The ground-state spin of Fe₆Cu₆ as a 12-site fragment of the kagome lattice

Sites 1…5, 10 are Fe³⁺ (s = 5/2); sites 6, 7, 8, 9, 11, 12 are Cu²⁺ (s = 1/2). H = Σ J Sᵢ·Sⱼ over 17 bonds (model values, cm⁻¹):
J = 40 on 4–6, 4–7, 5–8, 5–9, 7–10, 8–10, 10–11, 10–12
J = 10 on 1–2, 1–3, 2–3, 2–4, 3–5
J = −10 on 6–7, 7–8, 8–9, 11–12
Without diagonalizing, which total spin from 0 to 18 has the least energy E(S)? M is the total Sᶻ.

Bounds are rounded outwards (lower ones down, upper ones up). Differences and the percentage come from the printed bounds.

Lieb–Mattis fails on the loop 1–2–3–1, with its 3 antiferromagnetic bonds. A best collinear state turns 2, 3, 6, 7, 8, 9, 11, 12 down and frustrates 2–3, for an energy −722.5 + 2×62.5 = −597.5 and |M| = 2. A matrix-product state certifies E(3) ≤ −760.74. Any sector with a lower bound above that is out.

Split H − 49M into solvable pieces, whose minima add up to a lower bound. S(A) sums the spins on the sites A, and a ⊗ b → c gives the sizes of two spins and of their sum. M′ is a piece's own M:
  18 S₄·S₆ is least at 5/2 ⊗ 1/2 → 2: 18×(−1.75) = −31.5; likewise S₅·S₉
  −10 S₆·S₇ is least at 1/2 ⊗ 1/2 → 1: 10×(−0.25) = −2.5; likewise S₈·S₉
  −10 S₇·S₈ is least at 1/2 ⊗ 1/2 → 1: 10×(−0.25) = −2.5
  −10 S₁₁·S₁₂ is least at 1/2 ⊗ 1/2 → 1: 10×(−0.25) = −2.5
  10 S₄·S(2,6) − 24M′ is least at 5/2 ⊗ 3 → 3/2: 10×(−8.5) − 24×(3/2) = −121; likewise S₅·S(3,9)
  12 S₄·S(6,7) − 25M′ is least at 5/2 ⊗ 1 → 3/2: 12×(−3.5) − 25×(3/2) = −79.5; likewise S₅·S(8,9)
  28 S₇·S(4,10) is least at 1/2 ⊗ 5 → 9/2: 28×(−3) = −84; likewise S₈·S(5,10)
  16 S₁₀·S(11,12) − M′ is least at 5/2 ⊗ 1 → 3/2: 16×(−3.5) − 1×(3/2) = −57.5
  12 S₁₀·S(7,11,12) − 24M′ is least at 5/2 ⊗ 3/2 → 1: 12×(−5.25) − 24×1 = −87; likewise S₁₀·S(8,11,12)
  5 S(1,2,3)² − 25M′ is least at spin 3/2: 5×3.75 − 25×(3/2) = −18.75
Bonds in several pieces get their full J: 18 + 12 + 10 = 40 on 4–6; 28 + 12 = 40 on 4–7, 7–10; 16 + 2×12 = 40 on 10–11 (and bonds equivalent by symmetry). The pieces' fields total 25 on 1; 25 + 24 = 49 on 2…9; 2×24 + 1 = 49 on 10, 11, 12. The field missing on single spins costs at most 24×(5/2) = 60. Subtract the squares' s(s+1) terms, 131.25. The sum is −2×31.5 − 2×2.5 − 2.5 − 2.5 − 2×121 − 2×79.5 − 2×84 − 57.5 − 2×87 − 18.75 − 60 − 131.25 = −1083.5, so at M = S, E(S) ≥ −1083.5 + 49S. That reaches −760.74 at S ≈ 6.59, and excludes S ≥ 7.

A moment bound minimizes ⟨H⟩ requiring only ⟨O†O⟩ ≥ 0 for spin polynomials O of a given degree (at degree 3, scalars and vectors on connected sites), and that S² acts as S(S+1) in the moments used. Optimality adds two facts about a sector's lowest state: ⟨[H, Sᵢ·Sⱼ×Sₖ]⟩ = 0, and ⟨[O, [H, O]]⟩ ≥ 0 for O = Σ c Sᵢ·Sⱼ. Certified bounds on E(S) (costs are for S = 3), with a dash where one wasn't run:
S | multiplets | degree 1 (32 moments, <0.1 s) ≥ | degree 2 (745, 0.6 s) ≥ | + optimality (745, 1 s) ≥ | + degree 3 (2053, 5 s) ≥ | trial ≤
0 | 6340 | −1083.03 | −727.61 | – | – | –
1 | 18,168 | −1124.81 | −743.82 | – | – | –
2 | 27,640 | −1125.86 | −762.94 | −761.38 | −758.29 | −757.30
3 | 33,752 | −1112.17 | −766.21 | −764.68 | −761.68 | −760.74
4 | 36,120 | −1085.78 | −754.82 | −753.39 | −750.31 | −749.36
5 | 34,985 | −1048.96 | −730.80 | – | – | –
6 | 31,123 | −1004.45 | −694.92 | – | – | –
The spins not listed are already excluded.

Degree 1 removes none; degree 2 removes S = 0, 1, 4, 5 and 6; optimality removes none; degree 3 removes S = 2. E(3) is enclosed to 0.94 cm⁻¹ (0.12% of 760.74). So the ground state has S = 3, and not the collinear 2. The lowest level of another spin lies between −758.29 + 760.74 = 2.45 and −757.3 + 761.68 = 4.38 cm⁻¹ higher.

Uncertified mean ⟨Sᶻᵢ⟩ at M = S = 3 in the last relaxation (trial state in brackets): 2.05 (2.06) on {1}, −1.18 (−1.18) on {2,3}, 1.58 (1.58) on {4,5}, −0.26 (−0.26) on {6,9}, −0.32 (−0.32) on {7,8}, 1.91 (1.91) on {10}, −0.30 (−0.30) on {11,12}. Over all sites they add up to M, apart from rounding.